A two-dimensional donor with mass ratio 5, odd in x and z: a lower bound from the local energy, built term by term

An electron moves in the xz plane at distance r from a charge 1 fixed at the origin, and at distance ρ from the z axis. Its mass is 5 along z and 1 across, so throughout, the z terms of ∇² and of products of gradients are divided by 5. E is the lowest level that is odd in x and z. In the crystal's effective atomic units
  H = −∇²/2 + V, with V = −1/r.
A large variational calculation gives E ≈ −0.158546 (computed), and the continuum for this symmetry starts at 0. The task is to prove a lower bound without a basis set.

The configurations are 0 ≤ ρ ≤ r. The lowest state is unique and has no nodes beyond those that its symmetry forces, so it is χ times a function of r and ρ², where χ = xz. As ∇²χ = 0, ∇²(χf) = χΔf, where Δf = ∇²f + 2∇χ·∇f/χ. Then, off the axis,
  |∇r|² = 1/5 + 4ρ²/(5r²), |∇ρ|² = 1, ∇r·∇ρ = ρ/r, Δr = 17/(5r) − 4ρ²/(5r³), Δρ = 2/ρ.

The local energy of φ = χ exp(−S) is
  W = Hφ/φ = V + ΔS/2 − |∇S|²/2.
For any state ψ of this form, integration by parts gives ⟨ψ|H − W|ψ⟩ = ∫|∇ψ − ψ∇φ/φ|²/2 ≥ 0, so E ≥ inf W (Barta's inequality). Here S must be finite inside the region. It may have cusps, but no kink across a line, which would add a delta function to W. W is concave in the coefficients of S, so optimizing them is a convex problem with one constraint for each configuration, and only a few constraints are active. Adding a multiple of f to S changes W at the rate Δf/2 − ∇S·∇f. It can raise the best bound by at most its coefficient times the sum of these rates, weighted by the active constraints' Lagrange multipliers. Limits are for ε → 0⁺. Where W diverges, the constraint is that its leading coefficient is not negative, and the rates are those of that coefficient. The rates use the printed coefficients. Multipliers and optimized values are only computed. The multipliers add up to 1, apart from those where W diverges, and negligible ones are left out. “Proved” means that W ≥ the bound, with its denominators cleared, was verified rigorously for all configurations by Bernstein subdivision. Proved bounds are rounded down, and the gaps and their percentages come from the bounds and E as printed.

Start with S = αr, for which
  W = (17α − 10)/(10r) − 2αρ²/(5r³) − α²/10 − 2α²ρ²/(5r²).
With α = 0.77, E ≥ −0.297 is proved, which leaves a gap of 0.14 to the computed E.
At the optimum, the active constraints are:
  (1) r = 2, ρ = 2 (perpendicular to the axis): W = −α²/2 + 13α/20 − 1/2, multiplier 1
  (2) r = ε, ρ = ε (at the origin, perpendicular to the axis): εW → 1.3α − 1, multiplier 0.092
Constraint (1) lies on r = ρ, where
  W = (13α − 10)/(10ρ) − α²/2.

Each new term comes from a scan of simple ones, with constants sized from the variational wave function. Every candidate in turn is added, with all the coefficients roughly optimized, and one is picked by how much of the gap it closes, with a penalty for a long Δf. The other candidates shown are sampled afterwards, favouring those that gain, but leaving out any that beat it or nearly tie. Pairs of the candidates shown are tried too, though some may be skipped. A pair is kept only if it looks clearly better than those tried that include the term picked and have no tiny coefficient. The search also tries dropping a term that it added earlier, or changing any constant in it. These tries are reported only when they are adopted.

Round 1. About 35 candidates are tried for a term βf, including these:
  f = ρ⁴/r³, Δf = 20ρ²/r³ − 159ρ⁴/(5r⁵) + 12ρ⁶/r⁷.
  f = ρ²/r, Δf = 6/r − 7ρ²/r³ + 12ρ⁴/(5r⁵).
  f = ρ²/(1 + r), Δf = 6/(1 + r) − 37ρ²/(5r(1 + r)²) + 4ρ⁴/(5r³(1 + r)²) + 8ρ⁴/(5r²(1 + r)³) + 2ρ²/(5(1 + r)³).
  f = ρ⁶/r⁵, Δf = 42ρ⁴/r⁵ − 71ρ⁶/r⁷ + 28ρ⁸/r⁹.
  f = r²/(10 + r), Δf = 36/(5(10 + r)) − 21r/(5(10 + r)²) − 12ρ²/(5r(10 + r)²) + 2r²/(5(10 + r)³) + 8ρ²/(5(10 + r)³).
  f = ρ²/(10 + r), Δf = 6/(10 + r) − 37ρ²/(5r(10 + r)²) + 4ρ⁴/(5r³(10 + r)²) + 8ρ⁴/(5r²(10 + r)³) + 2ρ²/(5(10 + r)³).
  f = r²ρ²/(20 + r²), Δf = 2(1200r² + 3040ρ² + 120r⁴ + 136r²ρ² − 64ρ⁴ + 3r⁶)/(20 + r²)³. It makes ε²W → −2β² at r = 1/ε, ρ = 1/ε, so β = 0.
The rates are left out, because not all their weighted sums are reliable.
With all the coefficients optimized again:
  f | best β | bound
  ρ⁴/r³ | −0.11 | −0.241
  ρ²/r | −0.15 | −0.246
  ρ²/(1 + r) | −0.53 | −0.207
  ρ⁶/r⁵ | −0.079 | −0.250
  r²/(10 + r) | no gain (meaning under about 1% of what is left to gain)
  ρ²/(10 + r) | no gain
Keep ρ²/(1 + r), so that S = αr + βρ²/(1 + r).
With β = −0.53 and α = 1.17, E ≥ −0.209 is proved, which leaves a gap of 0.050.
At the optimum, the active constraints are:
  (1) r = 1.4, ρ = 1.4 (perpendicular to the axis): multiplier 0.51
  (2) r = 3.8, ρ = 0 (along the axis): W = −α²/10 + 17α/38 + 5β/8 − 5/19, multiplier 0.26
  (3) r = 1/ε, ρ = 1/ε (far away, perpendicular to the axis): W → −α²/2 − αβ − β²/2, multiplier 0.23
Constraint (2) lies on ρ = 0, where
  W = (17α − 10)/(10r) − α²/10 + 3β/(1 + r).

Round 2. About 35 candidates are tried for a term γf, including these:
  f = r²/(50 + r²), Δf = 40(450 + 7r² − 8ρ²)/(50 + r²)³.
  f = ρ²/(10 + r).
  f = r²/(20 + r²), Δf = 16(180 + 7r² − 8ρ²)/(20 + r²)³.
  f = ρ⁴/r³.
  f = ρ⁶/r⁵.
  f = ln(20 + r²), Δf = 36/(5(20 + r²)) − 4r²/(5(20 + r²)²) − 16ρ²/(5(20 + r²)²).
With all the coefficients optimized again:
  f | rates at (1), (2), (3) | weighted sum | best γ | bound
  r²/(50 + r²) | 0.026, 0.020, 0 | 0.018 | 0.53 | −0.202
  ρ²/(10 + r) | 0.060, 0.22, −0.64 | −0.059 | −0.026 | −0.206
  r²/(20 + r²) | 0.049, 0.025, 0 | 0.031 | 0.41 | −0.202
  ρ⁴/r³ | −0.66, 0, −0.64 | −0.48 | −0.079 | −0.175
  ρ⁶/r⁵ | −1.1, 0, −0.64 | −0.71 | −0.051 | −0.176
  ln(20 + r²) | 0.062, 0.048, 0 | 0.044 | 0.27 | −0.202
Keep ρ⁴/r³, so that S = αr + βρ²/(1 + r) + γρ⁴/r³.
With γ = −0.08, β = −0.42 and α = 1.09, E ≥ −0.1754 is proved, which leaves a gap of 0.017.
At the optimum, the active constraints are:
  (1) r = 2.14, ρ = 1.38 (at 40° to the axis): multiplier 0.46
  (2) r = 1/ε, ρ = 1/ε (far away, perpendicular to the axis): W → −α²/2 − αβ − αγ − β²/2 − βγ − γ²/2, multiplier 0.36
  (3) r = 1.44, ρ = 1.44 (perpendicular to the axis): multiplier 0.18

Round 3. About 35 candidates are tried for a term δf, including these:
  f = ρ⁶/r⁵.
  f = ln(10 + ρ²), Δf = 6/(10 + ρ²) − 4ρ²/(10 + ρ²)².
  f = r²/(20 + r²).
  f = ρ²/(10 + r).
  f = ln(5 + r²), Δf = 36/(5(5 + r²)) − 4r²/(5(5 + r²)²) − 16ρ²/(5(5 + r²)²).
With all the coefficients optimized again:
  f | rates at (1), (2), (3) | weighted sum | best δ | bound
  ρ⁶/r⁵ | 0.61, −0.59, −1.0 | −0.11 | −0.022 | −0.1728
  ln(10 + ρ²) | 0.15, 0, 0.062 | 0.080 | 0.38 | −0.1687
  r²/(20 + r²) | 0.056, 0, 0.054 | 0.035 | 0.15 | −0.1707
  ρ²/(10 + r) | 0.16, −0.59, 0.071 | −0.13 | −0.053 | −0.1707
  ln(5 + r²) | 0.17, 0, 0.16 | 0.11 | 0.056 | −0.1707
Keep ln(10 + ρ²), so that S = αr + βρ²/(1 + r) + γρ⁴/r³ + δ ln(10 + ρ²).
With δ = 0.4, γ = −0.08, β = −0.53 and α = 1.081, E ≥ −0.1689 is proved, which leaves a gap of 0.010.
At the optimum, the active constraints are:
  (1) r = 3.8, ρ = 3.8 (perpendicular to the axis): multiplier 0.5
  (2) r = 2, ρ = 1.3 (at 41° to the axis): multiplier 0.34
  (3) r = 4.3, ρ = 2.7 (at 39° to the axis): multiplier 0.16

Round 4. About 35 candidates are tried for a term ηf, including these:
  f = rρ²/(3 + r), Δf = 6r/(3 + r) + 37ρ²/(5r(3 + r)) − 4ρ⁴/(5r³(3 + r)) − 4ρ⁴/(5r²(3 + r)²) − 39ρ²/(5(3 + r)²) + 2rρ²/(5(3 + r)³) + 8ρ⁴/(5r(3 + r)³). It makes ε²W → −2η² at r = 1/ε, ρ = 1/ε, so η = 0.
  f = rρ²/(10 + r), Δf = 6r/(10 + r) + 37ρ²/(5r(10 + r)) − 4ρ⁴/(5r³(10 + r)) − 4ρ⁴/(5r²(10 + r)²) − 39ρ²/(5(10 + r)²) + 2rρ²/(5(10 + r)³) + 8ρ⁴/(5r(10 + r)³). It makes ε²W → −2η² at r = 1/ε, ρ = 1/ε, so η = 0.
  f = ρ²/r.
  f = ρ⁴/(3 + r)⁴, Δf = 20ρ²/(3 + r)⁴ − 228ρ⁴/(5r(3 + r)⁵) + 16ρ⁶/(5r³(3 + r)⁵) + 16ρ⁶/(r²(3 + r)⁶) + 4ρ⁴/(3 + r)⁶.
  f = ρ², Δf = 6. It makes ε²W → −2η² at r = 1/ε, ρ = 1/ε, so η = 0.
  f = ρ⁶/r⁵.
One more from the sample is left out, because its weighted sum of rates is unreliable.
With all the coefficients optimized again:
  f | rates at (1), (2), (3) | weighted sum | best η | bound
  ρ²/r | −0.43, 0.58, 0.18 | 0.011 | 0.033 | −0.1684
  ρ⁴/(3 + r)⁴ | −0.019, 0.014, 0.0096 | −0.0032 | −0.37 | −0.1680
  ρ⁶/r⁵ | −0.75, 0.66, 0.26 | −0.11 | −0.047 | −0.1650
Keep ρ⁶/r⁵, so that S = αr + βρ²/(1 + r) + γρ⁴/r³ + δ ln(10 + ρ²) + ηρ⁶/r⁵.
With η = −0.05, δ = 0.3, γ = 0.007, β = −0.57 and α = 1.115, E ≥ −0.1653 is proved, which leaves a gap of 0.0068.

In all, S = 1.115r − 0.57ρ²/(1 + r) + 0.007ρ⁴/r³ + 0.3 ln(10 + ρ²) − 0.05ρ⁶/r⁵
gives E ≥ −0.1653. The gap is 4.9% of the first one, and 4.3% of the binding energy. Optimized, all the terms give −0.1650, and leaving out one that was added earlier would give:
  without ρ²/(1 + r): −0.238
  without ρ⁴/r³: −0.1650
  without ln(10 + ρ²): −0.1728